²⁶Na in the d5/2–s1/2–d3/2 shell model with a surface delta force

²⁶Na is modelled as three protons and seven neutrons outside an inert ¹⁶O core, in the finite basis of the orbits 0d5/2, 1s1/2 and 0d3/2 at ε = 0, 0.9 and 5.1 MeV. They interact only through the surface delta force −4πA δ(Ω₁₂), with all radial integrals set to 1 and A = 0.7 MeV. Bound the ground-state energy E, the lowest of 20,564 levels.

Bounds are rounded outwards (lower ones down, upper ones up). Gaps come from the printed numbers, and each set of other percentages is rounded to sum to 100%, counting any unlisted rest.

Diagonal elements of the interaction V, in MeV:
d5/2–d5/2, J = 0…5: −2.10, −1.14, −0.48, −0.64, −0.20, −1.00
d5/2–s1/2, J = 2, 3: −0.56, −1.40 (T = 0) and −0.84, 0 (T = 1)
d5/2–d3/2, J = 1…4: −2.52, −1.00, −0.52, −1.00 (T = 0) and 0, −0.24, 0, −0.80 (T = 1)
s1/2–s1/2, J = 0, 1: −0.70, −0.70
s1/2–d3/2, J = 1, 2: −1.40, −0.84 (T = 0) and 0, −0.56 (T = 1)
d3/2–d3/2, J = 0…3: −1.40, −0.84, −0.28, −0.84
Between J = 0 pairs in d5/2, s1/2, d3/2, V ≈ [−2.10, −1.21, −1.71; −1.21, −0.70, −0.99; −1.71, −0.99, −1.40].

Average over all determinants of protons (d5/2)³, neutrons (d5/2)⁶ (s1/2)¹. Pair counts times means of the unrounded V, isospin 0 then 1, are 10.5·(−0.900) + 25.5·(−0.420) for d5/2–d5/2 and 1.5·(−1.050) + 7.5·(−0.350) for d5/2–s1/2. With Σε = 0.9, this centroid, which E can't exceed, is about −23.46.

H is the sum over 45 pairs of V + (ε₁ + ε₂)/9, whose lowest eigenvalues, with their (J, T), are at least −3.847 (0, 1), −3.812 (1, 0), −2.262 (3, 0) and −2.075 (2, 1). So E ≥ 45·(−3.847) ≥ −173.12. By Yang's bound one pair state holds at most 10·16/(2·24) = 10/3 pairs, so filling the multiplets gives E ≥ 10·(−3.847) + 10·(−3.812) + (70/3)·(−2.262) + (5/3)·(−2.075) ≥ −132.83.

Minimizing ⟨H⟩ over two-body density matrices that obey necessary conditions gives a lower bound. Coupled to good angular momentum, the matrix has 63 entries, with ⟨T²⟩ ≥ 6. D, Q and G require ⟨O†O⟩ ≥ 0 for O = aa, a†a† and a†a, and T1 and T2 require ⟨O†O + OO†⟩ ≥ 0 for a†a†a† and a†a†a, in blocks labelled by the rank and isospin of O. Where a row's optimum clearly violates a block not yet imposed, one is named. The last row gives up isospin averaging, to fix exactly Z = 3 valence protons.
conditions | blocks, largest size | E ≥ | gap | violated eigenvalue | time
D | 10, 5 | −173.11 | 3189% | G(1, 0): −3.9 | 20 ms
DQ | 20, 5 | −173.11 | 3189% | G(1, 0): −3.9 | 40 ms
DG | 22, 8 | −38.89 | 239% | Q(3, 0): −0.086 | 60 ms
DQG | 32, 8 | −38.58 | 232% | T2(3/2, 1/2): −0.21 | 80 ms
+T1 | 45, 22 | −36.65 | 190% | T2(3/2, 1/2): −0.13 | 0.1 s
+T2 | 60, 66 | −33.91 | 130% | – | 1 s
+sharp Z | 64, 130 | −31.40 | 75% | – | 13 s
From above, Hartree–Fock (0.3 s) gives −25.71 and diagonalization (20,564 states, 4 s) gives −28.01. So −31.40 ≤ E ≤ −28.01 MeV, with the lower bound from the +sharp Z row, whose own certificate isn't printed. Gaps to that upper bound are shares of 4.55 MeV, the trial state's gain below the centroid.

In the trial state, the DQG certificate's squares make up its gap of 10.57 MeV (G 91%, Q 6%, D 3%). Of its 12 G blocks, these matter most. Listed, from unrounded values, are the lowest eigenvalue at the DQ optimum, the MeV lost if the block is dropped, its squares' value in the trial state, and the main transitions in its leading square.
block | eigenvalue | loss | value | transitions
(1, 0) | −3.92 | 10 | 0.68 | 43% d3/2→d3/2, 34% d3/2→d5/2, 12% d5/2→d5/2
(3, 0) | −3.92 | 5.0 | 1.57 | 29% s1/2→d5/2, 28% d5/2→s1/2, 17% d3/2→d5/2
(2, 1) | −0.93 | 3.4 | 1.71 | 28% d3/2→s1/2, 25% s1/2→d5/2, 25% d3/2→d5/2
(1, 1) | −0.98 | 2.6 | 2.22 | 54% d3/2→d5/2, 20% d5/2→d5/2, 9% d5/2→d3/2
(2, 0) | −3.73 | 1.7 | 0.95 | 51% d3/2→d5/2, 22% d3/2→s1/2, 11% s1/2→d3/2
(3, 1) | −0.98 | 0.27 | 2.19 | 27% d5/2→d5/2, 24% s1/2→d5/2, 22% d3/2→d5/2
(4, 0) | −3.02 | 0.041 | 0.13 | 79% d3/2→d5/2, 21% d5/2→d3/2
(5, 0) | −3.92 | 0.012 | 0.12 | 100% d5/2→d5/2

The orbits' occupations (uncertified), and the number of pairs in the fullest J = 0 isotriplet, with I the total spin:
optimum | d5/2 | s1/2 | d3/2 | pairs | ⟨I²⟩
DQ | 5.89 | 1.77 | 2.34 | 45.00 | −492.9
DQG | 6.50 | 2.08 | 1.42 | 2.92 | 0.01
+T1 | 6.70 | 1.96 | 1.34 | 2.87 | 0.04
+T2 | 7.19 | 1.97 | 0.84 | 2.22 | 1.2
Hartree–Fock | 7.80 | 1.89 | 0.32 | 1.39 | 12.2
diagonalization | 7.38 | 2.11 | 0.51 | 1.47 | 2.0

With ⟨H⟩ ≤ −28.01 added, the last rung proves that the lowest state has, on average, 5.37 to 8.78 nucleons in d5/2, 0.41 to 3.57 in s1/2 and 0.02 to 2.26 in d3/2. So d5/2 holds at least 0.22 fewer than the 9 of simple filling.